Moment hierarchy for the transverse-field Ising antiferromagnet on a partly triangle-decorated ruby lattice, J = (1, 0.5, 0.6), h = 1.5

Spins 1/2 with Pauli matrices X, Y, Z sit on the infinite ruby lattice with an extra site joined to both ends of each bond of one kind. Its 2D cell has twelve sites (A1 to A6, B1 to B6), and A6(0,1) is A6 shifted by (0,1) cells. Each cell's 24 bonds form three symmetry classes:
class 1, J₁ = 1: A1–A2, A1–A3, A2–A3, A4–A5, A4–A6, A5–A6 (original bonds, making triangles)
class 2, J₂ = 0.5: A1–A5, A1–A6(0,1), A2–A4, A2–A6(1,0), A3–A4(0,1), A3–A5(1,0) (original bonds, making hexagons)
class 3, J₃ = 0.6: A1–B1, A1–B4(0,1), A2–B3, A2–B5(1,0), A3–B2, A3–B6, A4–B3, A4–B6(0,−1), A5–B1, A5–B2(−1,0), A6–B4, A6–B5 (making dodecagons)
H = Σ J ZᵢZⱼ − h Σ Xᵢ counts each bond once, with h = 1.5. Bound the ground-state energy per site, e.

Bounds and proved ranges are rounded outwards (lower ends down, upper ends up). Gaps and percentages come from the printed numbers.

Let z₁, z₂, z₃ be the means of ⟨ZZ⟩ over each class and x(A), x(B) those of ⟨X⟩ over each letter's sites. Then e = 0.5 z₁ + 0.25 z₂ + 0.6 z₃ − 0.75 x(A) − 0.75 x(B). Squares give a first bound. Products are symmetrized, so that anticommuting strings cancel, and a string outside H is bounded by ±1.
Call A1 site 0 and A2, A3, A5, A6(0,1), B1, B4(0,1) sites 1 to 6, with T₁ = Z₀Z₁+Z₀Z₂, T₂ = Z₀Z₃+Z₀Z₄, T₃ = Z₀Z₅+Z₀Z₆ and T₄ = X₀. For V = −1.1 − 0.3 T₁ − 0.1 T₂ + T₄,
  0 ≤ V² = 1.21 + 0.66 T₁ + 0.22 T₂ − 2.2 T₄ + 0.09 T₁² + 0.06 T₁T₂ − 0.6 T₁T₄ + 0.01 T₂² − 0.2 T₂T₄ + T₄².
On average T₁ = 2z₁, T₂ = 2z₂, T₄ = x(A), T₁² = 2 + 2z₁, T₁T₂ ≤ 4, T₁T₄ = 0, T₂² ≤ 4, T₂T₄ = 0 and T₄² = 1, so 1.5 z₁ + 0.44 z₂ − 2.2 x(A) ≥ −2.67.
Call B1 site 0 and A1, A5 sites 1 to 2, with T₁ = Z₀Z₁+Z₀Z₂ and T₂ = X₀. For V = −1.1 − 0.4 T₁ + T₂,
  0 ≤ V² = 1.21 + 0.88 T₁ − 2.2 T₂ + 0.16 T₁² − 0.8 T₁T₂ + T₂².
On average T₁ = 2z₃, T₂ = x(B), T₁² = 2 + 2z₂, T₁T₂ = 0 and T₂² = 1, so 0.32 z₂ + 1.76 z₃ − 2.2 x(B) ≥ −2.53.
Multiplying by 1/3 and 15/44 and adding gives e ≥ −1.7525 + R, with the remainder R = −0.00576 z₂ − 0.01667 x(A) (rounded away from zero). Since z₂ ≤ 1 and x(A) ≤ 1, R ≥ −0.02243. So e ≥ −1.7750.

Any state bounds e from above. These repeat a unit along the given cell vectors, perhaps with commuting or disjoint gates on top, so that interval arithmetic can evaluate them on the infinite lattice.
optimized unit | repeated by | e ≤
24 unentangled spins | (1,0) (1,−2) | −1.5181
twelve spins with 24 commuting gates exp(−iθSᶻSᶻ), one a bond, in local axes | (1,0) (0,1) | −1.6206
one 12-site cluster | (1,0) (0,1) | −1.6045
two 11-site and two 1-site clusters joined by four 4-site, two 3-site and one 2-site gate | (1,0) (1,−2) | −1.6282

The matrix ⟨P†Q⟩ over any list of operators is positive semidefinite in every state. A ground state averaged over symmetries keeps its energy, so entries can be equated under translations and 12 point operations, and many vanish or coincide by spin symmetries and time reversal. Optimizing over the remaining entries, or moments, is a semidefinite program, whose dual certificate is verified in interval arithmetic. Lists are centred on A1 and B1, with 1 included, and reach is the sum of an operator's sites' distances from the centre, in bonds. For example, with A1, A2, A5, B1 as sites 0 to 3, the matrix's real part includes
P \ Q | Z₀ | Z₁ | Z₂ | Z₃ | iY₀
Z₀ | 1 | z₁ | z₂ | z₃ | x(A)
Z₁ | z₁ | 1 | ⟨Z₁Z₂⟩ | ⟨Z₁Z₃⟩ | 0
Z₂ | z₂ | ⟨Z₁Z₂⟩ | 1 | z₃ | 0
Z₃ | z₃ | ⟨Z₁Z₃⟩ | z₃ | 1 | 0
iY₀ | x(A) | 0 | 0 | 0 | 1

rung | operators added (how many at each centre) | moments | e ≥ | relative gap to −1.6282 | uncertified z₁, z₂, z₃, x(A), x(B) | seconds
1 | X, Y, Z to reach 1 (21+9); H's own bond strings to reach 1 (6+2) | 47 | −1.6564 | 1.7% | −0.27, −0.30, −0.15, 0.84, 0.97 | <0.1
2 | X, Y, Z to reach 3 (129+90); H's own bond strings to reach 3 (25+11) | 494 | −1.6428 | 0.90% | −0.25, −0.19, −0.17, 0.86, 0.96 | 0.3
3 | other Pauli strings on bonds to reach 2 (72+24) | 1340 | −1.6333 | 0.31% | −0.22, −0.16, −0.16, 0.89, 0.97 | 2
4 | X, Y, Z to reach 4 (219+165); H's own bond strings to reach 4 (34+16); other Pauli strings on bonds to reach 4 (272+128) | 4241 | −1.6326 | 0.27% | −0.21, −0.15, −0.16, 0.89, 0.97 | 28

Starting from rung 3's −1.6333, each group of operators is either dropped or extended by one shell, and the extensions' gains were used to choose rung 4:
operators | e ≥ if dropped | next reach (how many) | moments | e ≥ if extended
X, Y, Z | −1.6437 | 4 (219+165) | 2028 | −1.6331
H's own bond strings | −1.6339 | 4 (34+16) | 1437 | −1.6333
other Pauli strings on bonds | −1.6428 | 3 (200+88) | 2648 | −1.6327
Dropping X, Y, Z costs most, 0.0104 or 204% of that rung's gap. Of the extensions that were run, that of other Pauli strings on bonds gains most, 0.0006 or 12% of that rung's gap.

Rung 4 raises the −1.7750 worked out above to −1.6326, with a separate certificate that isn't printed. So −1.6326 ≤ e ≤ −1.6282, which is 0.1101 to 0.1145 below the unentangled state's −1.5181. Diagonalizing 12 sites with periods (1,0) (0,1) gives an uncertified −1.6277, which the upper bound rules out for the infinite lattice. Minimizing and maximizing a mean under rung 3 and e ≤ −1.6282 bounds it too.
symmetry-averaged mean | rung 4, uncertified | best trial state | proved range
z₁ | −0.215 | −0.208 | −0.259 to −0.166
z₂ | −0.149 | −0.091 | −0.271 to −0.056
z₃ | −0.158 | −0.174 | not run
x(A) | 0.889 | 0.899 | not run
x(B) | 0.969 | 0.964 | 0.943 to 0.987
ZZ on A1–A4 (2 steps) | 0.077 | not run | −0.019 to 0.180
ZZ on A1–B3 (2 steps) | 0.035 | not run | −0.025 to 0.098
ZZ on A1–B3(0,1) (3 steps) | −0.017 | not run | −0.096 to 0.056
ZZ on A1–B5 (3 steps) | −0.003 | not run | not run
ZZ on A1–B2(0,−1) (4 steps) | 0.004 | not run | not run

At other values of h, rung 3 and a state with commuting gates, its repeating unit and angles chosen afresh for each row, give these bounds, beside some of the rung's uncertified means:
h | e ≥ | e ≤ | relative gap | x(A) | x(B) | ZZ on A1–A4
0 | −0.5167 | −0.4833 | 6.9% | 0.00 | 0.00 | −0.33
0.5 | −0.7748 | −0.7408 | 4.6% | 0.63 | 0.88 | 0.20
1 | −1.1824 | −1.1566 | 2.2% | 0.79 | 0.94 | 0.13
2 | −2.1047 | −2.0977 | 0.33% | 0.93 | 0.98 | 0.05
2.5 | −2.5863 | −2.5820 | 0.17% | 0.95 | 0.99 | 0.04
3.5 | −3.5638 | −3.5619 | 0.053% | 0.97 | 0.99 | 0.02